Zero-point isotope shift between ⁸⁶Sr¹²⁷I and ⁸⁸Sr¹²⁷I

The ²Σ⁺ state of ⁸⁶Sr¹²⁷I, not rotating and with electron spin ignored, is modelled in cm⁻¹ on the whole line by

H = −0.398166 d²/dx² + V, V = 17130y² + 600y³ + 1400y⁴ − 300y⁵, y = 1 − e⁻ˣ < 1.

Here x = 1.1(r − 3.036) for a bond length r in Å, and the reduced mass 51.2292 u gives the kinetic coefficient K = 0.398166. V was fitted to CCSD(T)/def2-TZVPP energies from 2.74 to 3.38 Å (rms error 0.9 cm⁻¹ about its unrounded minimum) and made to keep a single well outside that range; the rounded numbers define H.

For ⁸⁸Sr¹²⁷I (reduced mass 51.9325 u) V is the same and K = 0.392774. With E(K) the lowest eigenvalue, bound Δ = E(0.398166) − E(0.392774), and the rms spread of r in ⁸⁶Sr¹²⁷I. All claims are about this model, not about experiment.

Bounds, including derived ones and any figure marked "at least", are rounded outwards (lower ones down, upper ones up). Percentages of Δ come from the printed bounds, and ⟨V⟩ is the printed upper bound less the kinetic energy.

Sturm's theorem gives V ≥ 17077(y + 5.1×10⁻⁵)² − 0.013, a Morse curve, so at each K used below

E(K) ≥ 1.000051√(17077K) − K/4 − 0.013.

This is 82.350 for ⁸⁶Sr¹²⁷I and 81.791 for ⁸⁸Sr¹²⁷I. The state exp(−px − be⁻ˣ) has kinetic energy Kp/2. For ⁸⁶Sr¹²⁷I, p = 207.03 and b = 207.5 give 41.216153 and ⟨V⟩ ≈ 41.298732, so E ≤ 82.514885, with energy variance 0.02970. For ⁸⁸Sr¹²⁷I, p = 208.53 and b = 209 give 40.952581 and ⟨V⟩ ≈ 41.002175, so E ≤ 81.954756, with energy variance 0.03040. From V ≥ 17000y², the next levels are at least 245.9 and 244.2. Temple's inequality subtracts 0.02970/163.39 and 0.03040/162.25, leaving the lower bounds 82.514702 and 81.954568.

Subtracting gives 0.39 ≤ Δ ≤ 0.73 with the Morse bound. But H is linear in K, so E(K) is concave, and the slope Δ/0.005392 lies between those of chords reaching a distance h further out on either side, to fictitious masses. Errors in E are then multiplied by 0.005392/h, while curvature costs more as h grows. With h = 0.06, the Morse formula gives E(0.458166) ≥ 88.33 and E(0.332774) ≥ 75.291, so

(88.33 − 82.514885)/0.06 ≤ Δ/0.005392 ≤ (81.954756 − 75.291)/0.06, or 0.522 ≤ Δ ≤ 0.599.

The table repeats this with three grades of bound on E, each also calculated at the fictitious masses. The last multiplies the trial state by a sextic in y (4 ms per mass), which gives [82.5148181, 82.5148182] and [81.9546881, 81.9546882] for the two real ones.

Δ from | Morse | Temple | Temple, 7 functions
subtraction | [0.39, 0.73] | [0.55994, 0.56032] | [0.5601299, 0.5601301]
h = 0.2 | [0.49, 0.67] | [0.50, 0.67] | [0.50, 0.67]
h = 0.06 | [0.522, 0.599] | [0.538, 0.586] | [0.538, 0.586]
h = 0.02 | [0.50, 0.62] | [0.551, 0.570] | [0.551, 0.570]
h = 0.004 | [0.33, 0.79] | [0.5565, 0.5638] | [0.5568, 0.5635]
h = 0.0008 | [−0.6, 1.7] | [0.5567, 0.5636] | [0.5579, 0.5624]

With the Morse bound, chords at h = 0.06 narrow the width from 61% of Δ to 14%. With Temple's, subtraction (0.068% of Δ) beats the best chords (1.2%, at h = 0.0008). With 7 functions, subtraction (3.6×10⁻⁵% of Δ) beats the best chords (0.80%, at h = 0.0008). The table's best ends give 0.5601299 ≤ Δ ≤ 0.5601301 cm⁻¹. The harmonic rule √17130·(√0.398166 − √0.392774) = 0.561105 is too high by at least 0.00097; less the Morse term 0.005392/4 it is 0.559757, too low by at least 0.00037.

The slope dE/dK is ⟨−d²/dx²⟩. Chords to K = 0.398166 ± 0.0004, with 11 functions, put it between 103.502 and 103.555, so Heisenberg's inequality gives Var x ≥ 1/(4·103.555). In the other direction, the sum rule Σₙ(Eₙ − E₀)|x₀ₙ|² = 0.398166 gives Var x ≤ 0.398166/(E₁ − E₀). From V ≥ 17100(y + 0.0002)² − 1, E₂ ≥ 409, and Lehmann's method with 10 functions proves E₁ − E₀ ≥ 164.514. Dividing by the scale 1.1 Å⁻¹, the rms spread of r in ⁸⁶Sr¹²⁷I lies in [4.4667, 4.4724] pm. A grid solution has 4.4698 pm, with 0.23% of the sum rule beyond n = 1 (both uncertified). The harmonic value 4.46343 pm is too low by at least 0.0032 pm.

Gaps and ratios use the printed bounds unless stated. Intermediate decimals and uncertified values are each rounded from full precision.